²²Ne in the p1/2–s1/2–d5/2 shell model with a surface delta force, spin 2

²²Ne is modelled as four protons and six neutrons outside an inert ¹²C core, in the finite basis of the orbits 0p1/2, 1s1/2 and 0d5/2 at ε = 0, 3.1 and 3.9 MeV. They interact only through the surface delta force −4πA δ(Ω₁₂), with all radial integrals set to 1 and A = 0.6 MeV for pairs of isospin 0 and 0.8 MeV for isospin 1. Bound E, the lowest of the 925 levels with spin I = 2 and either parity.

Bounds are rounded outwards (lower ones down, upper ones up). Gaps come from the printed numbers, and each set of other percentages is rounded to sum to 100%, counting any unlisted rest.

Diagonal elements of the interaction V, in MeV:
p1/2–p1/2, J = 0, 1: −0.80, −0.60
p1/2–s1/2, J = 0, 1: −1.20, −0.80 (T = 0) and 0, −0.53 (T = 1)
p1/2–d5/2, J = 2, 3: −1.20, −0.69 (T = 0) and 0, −0.69 (T = 1)
s1/2–s1/2, J = 0, 1: −0.80, −0.60
s1/2–d5/2, J = 2, 3: −0.48, −1.20 (T = 0) and −0.96, 0 (T = 1)
d5/2–d5/2, J = 0…5: −2.40, −0.98, −0.55, −0.55, −0.23, −0.86
Between J = 0 pairs in p1/2, s1/2, d5/2, V ≈ [−0.80, −0.80, −1.39; −0.80, −0.80, −1.39; −1.39, −1.39, −2.40].

Average over all determinants of protons (p1/2)² (s1/2)², neutrons (p1/2)² (s1/2)² (d5/2)². Pair counts times means of the unrounded V, isospin 0 then 1, are 3·(−0.600) + 3·(−0.800) for p1/2–p1/2, 4·(−0.900) + 12·(−0.400) for p1/2–s1/2, 2·(−0.900) + 6·(−0.400) for p1/2–d5/2, 3·(−0.600) + 3·(−0.800) for s1/2–s1/2, 2·(−0.900) + 6·(−0.400) for s1/2–d5/2 and 1·(−0.480) for d5/2–d5/2. With Σε = 20.2, this centroid, taken without regard to spin, is −5.48.

H is the sum over 45 pairs of V + (ε₁ + ε₂)/9, whose lowest eigenvalues, with their (J, T), are at least −3.374 (0⁺, 1), −1.190 (1⁺, 0), −0.931 (3⁺, 0), −0.856 (0⁻, 0) and −0.767 (2⁻, 0). So E ≥ 45·(−3.374) ≥ −151.83. By Yang's bound one pair state holds at most 10·12/(2·20) = 3 pairs, so filling the multiplets gives E ≥ 9·(−3.374) + 9·(−1.190) + 21·(−0.931) + 3·(−0.856) + 3·(−0.767) ≥ −65.50.

Minimizing ⟨H⟩ over two-body density matrices that obey necessary conditions gives a lower bound. Coupled to good angular momentum, the matrix has 30 entries, with ⟨I²⟩ = 6 (which fixes the spin only on average) and ⟨T²⟩ ≥ 2. D, Q and G require ⟨O†O⟩ ≥ 0 for O = aa, a†a† and a†a, and T1 and T2 require ⟨O†O + OO†⟩ ≥ 0 for a†a†a† and a†a†a, in blocks labelled by the rank, parity and isospin of O. Where a row's optimum clearly violates a block not yet imposed, one is named. The last row gives up isospin averaging, to fix exactly Z = 4 valence protons.
conditions | blocks, largest size | E ≥ | gap | violated eigenvalue | time
D | 16, 3 | −101.69 | 1565% | G(1⁺, 0): −6.6 | 20 ms
DQ | 32, 3 | −95.54 | 1458% | G(0⁻, 0): −4.0 | 30 ms
DG | 36, 3 | −16.94 | 98% | Q(1⁺, 0): −0.18 | 40 ms
DQG | 52, 3 | −16.63 | 93% | T2(3/2⁺, 1/2): −0.22 | 50 ms
+T1 | 75, 8 | −15.57 | 75% | T2(3/2⁺, 1/2): −0.16 | 80 ms
+T2 | 102, 24 | −13.27 | 35% | – | 0.2 s
+sharp Z | 110, 48 | −12.58 | 23% | – | 0.8 s
From above, diagonalization in the better parity sector (2,279 states, 0.2 s) gives −11.26. So −12.58 ≤ E ≤ −11.26 MeV, with the lower bound from the +sharp Z row, whose own certificate isn't printed. Gaps to that upper bound are shares of 5.78 MeV, the trial state's gain below the centroid.

In the trial state, the DQG certificate's squares make up its gap of 5.37 MeV (G 75%, D 23%, Q 2%). Of its 20 G blocks, these matter most. Listed, from unrounded values, are the lowest eigenvalue at the DQ optimum, the MeV lost if the block is dropped, its squares' value in the trial state, and the main transitions in its leading square.
block | eigenvalue | loss | value | transitions
(3⁺, 0) | −2.44 | 4.3 | 1.07 | 55% d5/2→s1/2, 24% d5/2→d5/2, 21% s1/2→d5/2
(1⁺, 0) | −4.00 | 1.9 | 0.63 | 74% d5/2→d5/2, 25% p1/2→p1/2
(3⁻, 0) | −2.44 | 1.1 | 0.42 | 79% d5/2→p1/2, 21% p1/2→d5/2
(1⁺, 1) | −1.79 | 0.78 | 0.62 | 42% d5/2→d5/2, 32% p1/2→p1/2, 26% s1/2→s1/2
(1⁻, 0) | −4.00 | 0.49 | 0.18 | 81% s1/2→p1/2, 19% p1/2→s1/2
(3⁺, 1) | −0.48 | 0.46 | 0.95 | 47% d5/2→d5/2, 35% d5/2→s1/2, 18% s1/2→d5/2
(2⁻, 0) | −2.44 | 0.37 | 0.12 | 91% d5/2→p1/2, 9% p1/2→d5/2
(0⁻, 1) | −1.00 | 0.049 | 0.03 | 84% s1/2→p1/2, 16% p1/2→s1/2

The orbits' occupations (uncertified), and the number of pairs in the fullest J = 0 isotriplet:
optimum | p1/2 | s1/2 | d5/2 | pairs
DQ | 2.00 | 2.00 | 6.00 | 29.50
DQG | 3.35 | 2.14 | 4.52 | 3.33
+T1 | 3.66 | 1.94 | 4.40 | 3.38
+T2 | 3.66 | 2.54 | 3.80 | 3.07
diagonalization | 3.82 | 1.90 | 4.28 | 2.94

With ⟨H⟩ ≤ −11.26 added, the last rung proves that the lowest state has, on average, 2.88 to 4.00 nucleons in p1/2, 0.82 to 3.41 in s1/2 and 2.79 to 5.56 in d5/2. So s1/2 holds at least 0.59 fewer than the 4 of simple filling.